Spectral gap of wires joined as a wheel with seven spokes

The wires are GH of length 1; AD, AE, AG of length 2; AB, AC, AF, AH, BC, BH, CD, DE, EF, FG of length 3. The Hamiltonian is −d²/dx², with ψ continuous and outgoing slopes that add up to zero at each vertex, so λ₁ = 0. Bound the gap λ₂. How far does it fall when a wire is cut at its midpoint?

Bounds are rounded outwards (lower ones down, upper ones up). Percentages and ratios come from the printed bounds.

No single cut disconnects the graph, so rearrangement compares it with a ring of the same length 37: λ₂ ≥ 4π²/1369 ≥ 0.0288.

From above, take ψ linear on each wire, with A = 1, B = −10, C = −11, D = −2, E = 7, F = 12, G = 4, H = 0.

wire | ℓ | ∫ψ′² | ∫ψ | ∫ψ²
AB | 3 | 121/3 | −27/2 | 91
AC | 3 | 48 | −15 | 111
AD | 2 | 9/2 | −1 | 2
AE | 2 | 18 | 8 | 38
AF | 3 | 121/3 | 39/2 | 157
AG | 2 | 9/2 | 5 | 14
AH | 3 | 1/3 | 3/2 | 1
BC | 3 | 1/3 | −63/2 | 331
BH | 3 | 100/3 | −15 | 100
CD | 3 | 27 | −39/2 | 147
DE | 3 | 27 | 15/2 | 39
EF | 3 | 25/3 | 57/2 | 277
FG | 3 | 64/3 | 24 | 208
GH | 1 | 16 | 2 | 16/3
all | 37 | 868/3 | 1/2 | 4564/3

With its mean removed, λ₂ ≤ (868/3)/(4564/3 − (1/2)²/37) = 128464/675469 ≤ 0.1902.

On all such functions, ∫ψ′² − 0.18∫ψ² has the diagonal (1.753, 0.46, 0.46, 0.6867, 0.6867, 0.46, 1.473, 1.247) and the off-diagonals −1.03 for ℓ = 1, −0.56 for ℓ = 2 and −0.4233 for ℓ = 3. Of its pivots 1.75, 0.358, −0.414, 1.84, 0.725, 0.231, 0.638, 0.500, one is negative, so these functions' gap exceeds 0.18. The rest of a general ψ vanishes at the vertices, adds its energy without a cross term, and costs at least π²/9. By Cauchy–Schwarz, 1/λ₂ ≤ 1/0.18 + 9/π², so λ₂ ≥ 0.1546. Dividing the wires into equal elements, the same two arguments give:

length | nodes | lower | upper | width/upper | time
1 | 31 | 0.1676 | 0.1706 | 1.8% | 3 ms
1/2 | 68 | 0.16803 | 0.16876 | 0.43% | 6 ms
1/4 | 142 | 0.16813 | 0.16832 | 0.11% | 20 ms
1/8 | 290 | 0.168154 | 0.168200 | 0.027% | 70 ms

On a wire of length ℓ, a solution of energy k² is fixed by its end values, which allows an exact count. The number of levels below k² is Σ⌊kℓ/π⌋ plus the number of negative Gaussian pivots of the vertex matrix with diagonal Σ cot kℓ and off-diagonals −1/sin kℓ.

Here every kℓ is below π, so only the pivots count.

k | pivots, A to H | count
0.41007 | 4.22, 0.796, −1.42, 3.81, 1.61, 0.358, 0.0049, 0.389 | 1
0.41008 | 4.22, 0.796, −1.42, 3.81, 1.61, 0.358, 0.0023, −0.399 | 2

The count alone gives 0.1681574 ≤ λ₂ ≤ 0.1681657, and its lower bound is 5.8 times the first one.

A cut only removes a constraint, so it cannot raise λ₂. The same count is repeated for each wire.

cut | trial ψ at its vertices | new λ₂ ≥ | new λ₂ ≤ | change of midpoint
AC | 1, −11 | 0.11487 | 0.11488 | −32%
AB | 1, −10 | 0.11689 | 0.11690 | −30%
AF | 1, 12 | 0.12151 | 0.12152 | −28%
BH | −10, 0 | 0.11414 | 0.11415 | −32%
CD | −11, −2 | 0.11566 | 0.11567 | −31%
DE | −2, 7 | 0.12520 | 0.12521 | −26%
FG | 12, 4 | 0.12123 | 0.12124 | −28%
AE | 1, 7 | 0.12214 | 0.12215 | −27%
EF | 7, 12 | 0.12731 | 0.12732 | −24%
GH | 4, 0 | 0.12133 | 0.12135 | −28%
AD | 1, −2 | 0.12597 | 0.12598 | −25%
AG | 1, 4 | 0.14719 | 0.14720 | −12%
AH | 1, 0 | 0.15685 | 0.15686 | −6.7%
BC | −10, −11 | 0.11455 | 0.11456 | −32%

Among these, the largest fall is 32%, for BH.